A Delsarte–Yudin test of the axes through an eigenspace embedding of the block graph of a Steiner system S(2, 3, 21) as a ground state of 1/r² on ℝP¹⁹

N = 70 undirected axes in ℝ²⁰ act as classical particles. Two at an angle θ have the distance r = sin θ. The energy E sums 1/r² over all 2415 pairs, and E₀ is its minimum. The candidate is the axes through the vertices of the block graph of a Steiner system S(2, 3, 21), which is distance-regular with intersection array {27, 14; 1, 9}, projected on the eigenspace 6 of its adjacency matrix and normalized.

Bounds are rounded outwards (lower ones down, upper ones up). Unlike other decimals, differences from a bound (also as percentages) use its printed value.

A vertex has 27, 42 others at graph distances 1, 2. The eigenvalue equation for the inner products t_i at distance i reads 27t₁ = 6, 1 + 12t₁ + 14t₂ = 6t₁, so they are 2/9, −1/6. Their squares sum to 7/2 over all vertices, which confirms the dimension 70/(7/2) = 20. For axes these inner products are squared.

With t = cos²θ, a pair has f(t) = 1/(1 − t). The zonal polynomials of ℝP¹⁹ are P₁ = (20t − 1)/19, P₂ = (176t² − 44t + 1)/133, P₃ = (5824t³ − 3120t² + 360t − 5)/3059, … Decimals are calculated from unrounded values, and then rounded.
t | partners n | f | P₁ | P₂ | P₃
1/36 | 42 | 36/35 | −4/171 | −1/1539 | 283/318573
4/81 | 27 | 81/77 | −1/1539 | −697/124659 | 0.0019191
So E/N = ½ Σ n f = 27567/770. The candidate's structure factors S_k = 1 + Σ n P_k are S₁ = 0, S₂ = 3794/4617, S₃ = 1.0891, so it's a 1-design. Any configuration's S_k are sums of squares, and for h = Σ c_k P_k,
2E/N = 70c₀ − h(1) + Σ n (f − h) + Σ_(k≥1) c_k S_k.
A bound needs h ≤ f and c₁, c₂, … ≥ 0.

Interpolating f at its own 1/36, 1/36, 4/81, 4/81 gives Newton coefficients 36/35, 1296/1225, 104976/94325, 1.170732, and h = 1.0584235 + 1.2655798 P₁ + 1.2221199 P₂ + 0.61491574 P₃. It proves E₀/N ≥ 34.9643, and misses the candidate by (c₂S₂ + c₃S₃)/2 ≈ 0.837.

With S₁ = 0 the 69 partners have the mean t = 5/138, so Jensen's inequality suggests a tangent nearby. At t = 1/28, f = 28/27 and f′ = 784/729, so the tangent is h = 3836/3645 + (3724/3645) P₁. The slack f − h = (784/729)(t − 1/28)²/(1 − t) is nonnegative on [0, 1). Hence E₀/N ≥ (70c₀ − h(1))/2 = (70 × 3836/3645 − 56/27)/2, and
35.79698 ≤ E₀/N ≤ 35.80130.

These bounds differ by 0.00432, which is 0.59% of the 0.728 saved over random positions. Of the slack, 33.9% comes from t = 1/36 and 66.1% from t = 4/81. The best of 56 numerical descents stops 0.0038 per particle above the candidate, so its optimality is left open here.